Freezing one spin at a time: a lower bound for an open chain of 11 sites in the Hubbard model

The 11 sites have one orbital each, and the 10 bonds are 1–2–…–11. The Hamiltonian is H = −t Σ hᵢⱼ + U Σ nᵢ↑nᵢ↓, where hᵢⱼ = Σσ (c†ᵢσ cⱼσ + h.c.) hops along a bond. Here t = 1 and U = 1, so energies are in units of t.

We bound E₀, the lowest energy of this finite lattice model with 10 electrons, from below using only 11×11 matrices.

Bounds are rounded outwards (lower ones down, upper ones up), unless marked “about”. Gaps and percentages come from the printed numbers.

The one-electron levels are ±1.932, ±1.732, ±1.414, ±1, ±0.518 and 0, so 10 free electrons close a shell below a gap of 0.518. Minimizing the one-body part and the interaction separately gives about −13.19. From above, the best determinant found gives −10.9055 and a Lanczos vector of spin 0 over 213,444 determinants gives E₀ ≤ −11.1116, a correlation energy of 0.2061.

Every multiplet has a state with five electrons of each spin. Write H = H↑ + H↓, where H↑ has the up spins' one-body terms and half of the interaction. The down electrons don't move in H↑ (a Falicov–Kimball model), so its minimum is found by freezing them on five sites, raising those by 0.5, and filling the lowest five levels. H↓ has the same minimum. There are 462 patterns, in 236 symmetry classes, and all were bounded in interval arithmetic in <0.01 s. These are the lowest eight and the highest two. A bond is cut if just one of its ends holds a frozen electron.

frozen on | equivalent patterns | bonds cut | moving electrons there | energy ≥
{1, 3, 5, 9, 11} | 2 | 8 | 1.58 | −5.6844
{1, 3, 5, 7, 11} | 2 | 8 | 1.60 | −5.6804
{1, 3, 5, 7, 9} | 2 | 9 | 1.63 | −5.6727
{1, 3, 5, 7, 10} | 2 | 9 | 1.68 | −5.6405
{1, 3, 5, 7, 8} | 2 | 7 | 1.70 | −5.6336
{1, 3, 5, 9, 10} | 2 | 7 | 1.71 | −5.6319
{1, 3, 7, 9, 10} | 2 | 7 | 1.70 | −5.6305
{1, 3, 5, 8, 11} | 2 | 8 | 1.72 | −5.6296
{2, 3, 4, 6, 10} | 2 | 6 | 1.97 | −5.4961
{2, 4, 6, 8, 10} | 1 | 10 | 1.94 | −5.4898

With {1, 3, 5, 9, 11} frozen, the filled levels are −1.791, −1.516, −1.222, −0.827 and −0.328, and the next is 0.407. Before rounding, the filled levels add up to the table's first energy, so E₀ ≥ 2×(−5.6844) = −11.3688. That closes 88% of the distance from −13.19 to the upper bound and leaves 125% of the correlation energy.

Nothing yet makes the frozen and the moving electrons share one density, as the two spins do at Sᶻ = 0 in any multiplet. Adding Σ wᵢ(nᵢ↑ − nᵢ↓) to H↑ and subtracting it from H↓ leaves H unchanged, and keeps the halves mirror images. A moving electron now pays wᵢ and a frozen one −wᵢ. The table gives mean densities per spin and site for the pattern above, each rounded on its own, and tuned values of w, with w₁ = 0.

equivalent sites | frozen | moving | trial state | w
1, 11 | 1 | 0.29 | 0.44 | 0
2, 10 | 0 | 0.60 | 0.49 | 0.04
3, 9 | 1 | 0.33 | 0.43 | 0
4, 8 | 0 | 0.60 | 0.48 | 0.04
5, 7 | 1/2 | 0.39 | 0.43 | 0.02
6 | 0 | 0.59 | 0.48 | 0.04

lowest patterns now | bonds cut | filled levels' sum ≥ | Σw over the pattern | energy ≥
{1, 5, 7, 8, 10} | 7 | −5.4793 | 0.12 | −5.5993
{1, 3, 5, 7, 10} | 9 | −5.5192 | 0.08 | −5.5992
{2, 4, 5, 7, 10} | 8 | −5.4390 | 0.16 | −5.5990
{1, 3, 5, 8, 10} | 9 | −5.4976 | 0.1 | −5.5976
{2, 4, 6, 8, 10} | 10 | −5.3932 | 0.2 | −5.5932
{2, 4, 5, 7, 9} | 8 | −5.4732 | 0.12 | −5.5932

So E₀ ≥ 2×(−5.5993) = −11.1986, and the gap shrinks by 66%, to 42% of the correlation energy. For other U and electron numbers N the same steps give:

U | N | a lowest pattern at w = 0 | bonds cut | E₀ ≥ | with tuned w | E₀ ≤ (determinant)
−4 | 10 | {2, 4, 6, 8, 10} | 10 | −26.896 | −26.573 | −24.717
0.5 | 10 | {1, 3, 5, 9, 11} | 8 | −12.218 | −12.128 | −12.047
2 | 10 | {1, 3, 5, 9, 11} | 8 | −9.988 | −9.695 | −8.651
4 | 10 | {1, 3, 5, 9, 11} | 8 | −8.098 | −7.698 | −5.544
8 | 10 | {1, 3, 5, 9, 11} | 8 | −6.120 | −5.783 | −3.420
16 | 10 | {1, 3, 5, 9, 11} | 8 | −4.631 | −4.437 | −2.493
1 | 4 | {1, 11} | 2 | −7.250 | −7.048 | −6.918
1 | 6 | {1, 4, 11} | 4 | −9.725 | −9.476 | −9.291
1 | 8 | {1, 3, 6, 11} | 6 | −11.122 | −10.909 | −10.666
1 | 12 | {2, 4, 5, 6, 8, 10} | 8 | −10.369 | −10.199 | −9.905
1 | 14 | {2, 3, 4, 5, 7, 8, 10} | 6 | −8.122 | −7.909 | −7.666
1 | 16 | {2, 3, 4, 5, 6, 7, 9, 10} | 4 | −4.725 | −4.476 | −4.291